The best shape of cluster for the Hubbard model on a two-dimensional net with triangles, hexagons and three sites per cell at n = 8/9

Spin-½ electrons move on an infinite two-dimensional lattice with sites A, B and C in each cell. Each cell's bonds, with the far end's cell offset in brackets, are of three types:
  α: A–B, A–C, A–B(1,0), A–C(1,0)
  β: B–C
  γ: A–A(0,1)
Coordination numbers are 6 for A, and 3 for B and C.

  H = −Σ_bonds t T_ij + Σ_sites U d_i,

with T_ij = Σ_σ (c†_iσ c_jσ + h.c.), n_i = n_i↑ + n_i↓ and d_i = n_i↑ n_i↓. Here t = 1 and U = 1. There are n = 8/9 electrons per site, or 8/3 per cell, and e is the ground-state energy per site.

Which of these clusters of five sites gives the highest lower bound on e? Sites are named by position, so B10 is site B of cell (1,0).
  (a) A00 B00 C00 A01 A02
  (b) A00 A01 B01 C01 A02
  (c) A00 B00 C00 A01 B01
  (d) A00 B00 C00 A01 B10
  (e) A00 A01 A10 B10 C10

Bounds are rounded outwards (lower ones down, upper ones up). Gaps come from the printed numbers.

Averaging a ground state over the lattice's symmetries keeps its energy and gives equivalent terms equal means. The equivalent sites are B ~ C. So if a cluster operator h has the same total coefficient, for each type of term, as one cell of H − μ Σ n_i, then 3e − (8/3)μ = ⟨h⟩, which is at least the lowest level λ of h over all sectors of particle number and Sᶻ. Each bound has its own best μ, and a cluster's means refer to a mixture of the lowest states of h with the right density. A cell has four α bonds, one β bond and one γ bond, so with the sites numbered as listed, equal weights are:
cluster | bonds | shape | weight of a bond (α, β, γ) | of a site (A, B)
(a) | α 12 13, β 23, γ 14 45 | triangle, two dangling sites | 2, 1, 1/2 | 1/3, 1
(b) | α 23 24, β 34, γ 12 25 | triangle, two dangling sites | 2, 1, 1/2 | 1/3, 1
(c) | α 12 13 45, β 23, γ 14 | triangle, two dangling sites | 4/3, 1, 1 | 1/2, 2/3
(d) | α 12 13 15, β 23, γ 14 | triangle, two dangling sites | 4/3, 1, 1 | 1/2, 2/3
(e) | α 14 15 34 35, β 45, γ 12 | two triangles, one dangling site | 1, 1, 1 | 1/3, 1

Upper bounds come from trial states. Uncorrelated sites, filled at random so as to minimize just the on-site terms, have energy 0. A Hartree–Fock state in a doubled cell (local spins up to 0.03, hardly any net spin) gives e ≤ −1.4482. Separate strips holding 11/12 of the bonds, in matrix-product states of bond dimension 50, give e ≤ −1.3696. A gap is the distance from a lower bound to −1.4482, relative to the energy 1.4482 gained over the uncorrelated sites.

Each bound is at its best μ. N lists the particle numbers in one optimal mixture, with uncertified probabilities.
cluster | equal weights | optimized weights | gap | N | seconds
(a) | −2.2588 | −2.0183 | 39% | 4 (0.40), 5 (0.54), 6 (0.06) | 0.2
(b) | −2.0980 | −1.9744 | 36% | 4 (0.538), 5 (0.461), others (0.001) | 0.2
(c) | −2.2996 | −2.0182 | 39% | 4 (0.50), 5 (0.50) | 0.2
(d) | −2.0142 | −1.9408 | 34% | 4 (0.48), 5 (0.52) | 0.2
(e) | −1.9135 | −1.8488 | 28% | 4 (0.41), 5 (0.59) | 0.2

Cluster (e) is best either way. Here a cluster with more bonds always gives the better optimized bound. Reweighting helps (c) most, by 0.2814.

The weights of (a), at μ = 1.27, round to
  h = −4(T_12 + T_13)/2 − T_23 − T_14 + 0.99 d_1 + 0.01 d_4 + 2(d_2 + d_3)/2 − 1.6 n_1 + 0.33 n_4 − 2.54(n_2 + n_3)/2.
With 0, 1, 2, … electrons the lowest levels are about 0.00, −4.87, −9.418, −9.437, −9.447, −9.447, −9.447, −9.35, −8.77, −6.84, −4.62. The proved minimum gives e ≥ [−9.4466 + 1.27 × 8/3]/3 ≥ −2.0200. A separate certificate, not shown, has less rounded coefficients, and its own minimum over all particle numbers gives −2.0183.

The weights of (d), at μ = 1.41, round to
  h = −3.33(T_12 + T_13)/2 − 0.67 T_15 − T_23 − T_14 + 0.92 d_1 + 0.08 d_4 + 1.92(d_2 + d_3)/2 + 0.08 d_5 − 1.42 n_1 + 0.01 n_4 − 2.78(n_2 + n_3)/2 − 0.04 n_5.
The levels are about 0.00, −4.44, −8.60, −9.11, −9.583, −9.583, −9.581, −9.533, −9.07, −7.39, −5.46. The proved minimum gives e ≥ [−9.5834 + 1.41 × 8/3]/3 ≥ −1.9412. A separate certificate with less rounded coefficients gives −1.9408.

For (e), at μ = 1.34, h is the sum over rows of the coefficient times the average of the operators.
operators | equal share | mean at equal shares (uncertified) | optimized coefficient, rounded
T_ij on α bonds, total −4:
  T_14, T_15 | 1/2 | 0.65 | −2.58
  T_34, T_35 | 1/2 | 1.12 | −1.42
d_i on A, total 1:
  d_1 | 1/3 | 0.21 | 0.78
  d_2 | 1/3 | 0.24 | 0.14
  d_3 | 1/3 | 0.09 | 0.08
n_i on A, total −1.34:
  n_1 | 1/3 | 0.94 | −0.72
  n_2 | 1/3 | 1.02 | −0.17
  n_3 | 1/3 | 0.64 | −0.45
The terms that leave no choice add −T_45 − T_12 + 2(d_4 + d_5)/2 − 2.68(n_4 + n_5)/2.
The levels are about 0.00, −3.82, −7.39, −8.29, −9.119, −9.120, −9.110, −9.01, −8.46, −6.87, −5.04. The proved minimum gives e ≥ [−9.1201 + 1.34 × 8/3]/3 ≥ −1.8490. A separate certificate with less rounded coefficients gives −1.8488. Equal weights let ⟨T_34⟩ exceed ⟨T_14⟩ by 0.47, and the optimum brings both to about 0.87.

The gap 0.4006 of (e) splits among the terms of H by the difference of their uncertified means:
term | coefficient per site | mean in the bound | in the best trial state | part of the gap
T_ij on α bonds | −4/3 | 0.8733 | 0.6831 | 0.2536
T_ij on β bonds | −1/3 | 1.1023 | 1.4557 | −0.1178
T_ij on γ bonds | −1/3 | 1.4685 | 0.7545 | 0.2380
d_i on A | 1/3 | 0.2152 | 0.2608 | 0.0152
d_i on B and C | 2/3 | 0.1513 | 0.1685 | 0.0115
These approximate parts add up to 0.4005.

Two shapes can share H, each adding its own λ. Pairing (e) with (b) gives −1.7890, with (d) −1.8339 and with (a) −1.8450, and pairing it with (c) gains nothing at this precision.

Result: −1.7890 ≤ e ≤ −1.4482, a gap of 24%. The lower bound comes from pairing (e) with (b), by a separate certificate that is not shown.

With U tripled, the optimized bounds become (a) −1.7206, (b) −1.6699, (c) −1.7205, (d) −1.6402 and (e) −1.5446, so the lead is unchanged.